Density-matrix conditions for a 10-site piece of the triangular lattice in the Hubbard model

The sites, with one orbital each, lie on a triangular grid:

 1   2
   3   4   5   6
     7       8
   9  10

The 14 nearest-neighbour bonds are 1–2–3–4–5–6, 9–10, 1–3, 2–4, 3–7, 4–7, 5–8, 6–8, 7–9 and 7–10. The Hamiltonian is H = −t Σ hᵢⱼ + U Σ nᵢ↑nᵢ↓, where hᵢⱼ = Σσ (c†ᵢσ cⱼσ + h.c.) hops along a bond. Here t = −1 and U = 2, so energies are in units of |t|.

We bound E₀, the lowest energy of this finite lattice model with five electrons and any spin, by minimizing ⟨H⟩ under conditions that every two-electron density matrix obeys. The dual solutions are verified in interval arithmetic.

Bounds are rounded outwards (lower ones down, upper ones up). Gaps, gains and their percentages come from the printed numbers.

The one-electron levels are −2.060, −1.678, −1 (three times), −0.578, 0.303, 1.768, 2.056 and 3.188, so five free electrons leave an open shell, with one in the three orbitals at −1. The best determinant found gives E₀ ≤ −7.2049 and a Lanczos vector of spin 1/2 over 5400 determinants gives E₀ ≤ −7.4659, a correlation energy of 0.2610.

Averaged over spin rotations and the four permutations of the sites that preserve H, the one- and two-electron density matrices have 1331 distinct entries, which fix ⟨H⟩ and are tied by ⟨Σnᵢ⟩ = 5 and ⟨c†c(Σnᵢ − 5)⟩ = 0. Condition D asks for ⟨A†A⟩ ≥ 0 for every combination A of products cc, which gives blocks of 55 singlet and 45 triplet pairs. Alone, it lets all 10 electron pairs take the ground state of two electrons with the one-body terms divided by 4. That energy is at least −0.9024 for a singlet and −0.9344 for a triplet, so E₀ ≥ 10×(−0.9344) = −9.3440. This puts 2.50 electrons in one orbital.

Q does the same for c†c†, and G for c†c less a constant, with 100 charge and 100 spin operators. T1 and T2 ask for ⟨A†A + AA†⟩ ≥ 0 with A made of ccc or of c†cc, in which three-electron terms cancel; T2 has 1000 spin-½ and 450 spin-3/2 operators. Symmetry splits the blocks further.

conditions | largest block | seconds | E₀ ≥ | gap/correlation energy
DQ | 38 | 1.8 | −7.795 | 126%
DG | 66 | 2.6 | −7.5197 | 21%
DQG | 66 | 3.4 | −7.5040 | 15%
DQG + T1 | 184 | 9.8 | −7.4945 | 11%
DQG + T2 terms within a bond | 74 | 2.8 | −7.5040 | 15%
DQG + T2 terms on any two sites | 182 | 5.1 | −7.5022 | 14%
DQG + T1 + T2 | 560 | 150 | −7.4726 | 2.6%
DQG at Sᶻ = ½, without the spin average | 131 | 36 | −7.4910 | 9.6%

The optima found violate the missing conditions by these lowest eigenvalues, for A with a unit vector of coefficients over distinct products of spin orbitals.

optimum | Q (singlet, triplet) | G (charge, spin) | T1 (spin ½, 3/2) | T2 (spin ½, 3/2)
D | −1.5, −0.25 | −3.8, −0.42 | −1.5, −0.25 | −3.8, −0.42
DQ | imposed | −0.11, −0.17 | −0.057, −0.033 | −0.19, −0.18
DG | −0.060, ≥ 0 | imposed | −0.064, −0.0032 | −0.067, −0.015
DQG | imposed | imposed | −0.0088, −0.0021 | −0.018, −0.012
DQG + T1 | imposed | imposed | imposed | −0.014, −0.0090

A most violated T2 operator at the DQG optimum has 0.6%, 53.6% and 45.8% of its weight on one, two and three sites. Of the 0.0314 that T1 and T2 gain together, T1 alone brings 30% and T2 within bonds 0%. Taking one block out of DQG lowers its unrounded bound by 0.555 for D's singlets, 0.090 for G's spin block, 0.016 for Q's singlets, 0.015 for G's charge block and 0.013 for D's triplets, and by under 0.001 for Q's triplets. Some of the uncertified optimal moments compare with the symmetry-averaged trial state's as follows.

moment | DQ | DQG | all five | trial state
⟨n₁⟩ | 0.424 | 0.418 | 0.411 | 0.411
⟨n₂⟩ | 0.432 | 0.431 | 0.422 | 0.419
⟨n₃⟩ | 0.771 | 0.753 | 0.755 | 0.758
⟨n₄⟩ | 0.671 | 0.666 | 0.665 | 0.666
⟨n₅⟩ | 0.524 | 0.521 | 0.513 | 0.509
⟨n₁↑n₁↓⟩ | 0.004 | 0.011 | 0.013 | 0.014
⟨n₂↑n₂↓⟩ | 0.003 | 0.014 | 0.017 | 0.017
⟨n₃↑n₃↓⟩ | 0.051 | 0.081 | 0.085 | 0.087
⟨n₄↑n₄↓⟩ | 0.035 | 0.072 | 0.076 | 0.077
⟨n₅↑n₅↓⟩ | 0.008 | 0.026 | 0.027 | 0.027
⟨h₁₂⟩ | −0.322 | −0.334 | −0.324 | −0.321
⟨h₁₃⟩ | −0.905 | −0.884 | −0.883 | −0.890
⟨h₂₃⟩ | −0.245 | −0.235 | −0.234 | −0.229
⟨h₂₄⟩ | −0.930 | −0.923 | −0.925 | −0.929
⟨h₃₄⟩ | −0.285 | −0.291 | −0.287 | −0.289
⟨S₁·S₂⟩ | 0.013 | 0.004 | 0.006 | 0.006
⟨S₁·S₃⟩ | −0.126 | −0.081 | −0.083 | −0.086
⟨S₂·S₃⟩ | 0.012 | 0.014 | 0.013 | 0.013
⟨S₂·S₄⟩ | −0.141 | −0.098 | −0.098 | −0.099
natural occupation 2 | 1.920 | 1.872 | 1.879 | 1.893
natural occupation 3 | 0.886 | 0.854 | 0.940 | 1.000
natural occupation 4 | 0.080 | 0.129 | 0.087 | 0.075

As U varies, the first three rungs give these lower bounds.

U | best determinant | trial spin | E₀ ≤ | DQ | DG | DQG | last gap/correlation energy
−4 | −12.699 | 1/2 | −13.379 | −41.690 | −14.541 | −14.528 | 169%
1 | −7.809 | 1/2 | −7.883 | −8.020 | −7.899 | −7.897 | 19%
2 | −7.2049 | 1/2 | −7.4659 | −7.795 | −7.5197 | −7.5040 | 15%
4 | −6.869 | 1/2 | −7.116 | −7.603 | −7.240 | −7.202 | 35%
8 | −6.737 | 1/2 | −6.950 | −7.495 | −7.087 | −7.048 | 46%
16 | −6.737 | 1/2 | −6.847 | −7.441 | −7.010 | −6.960 | 103%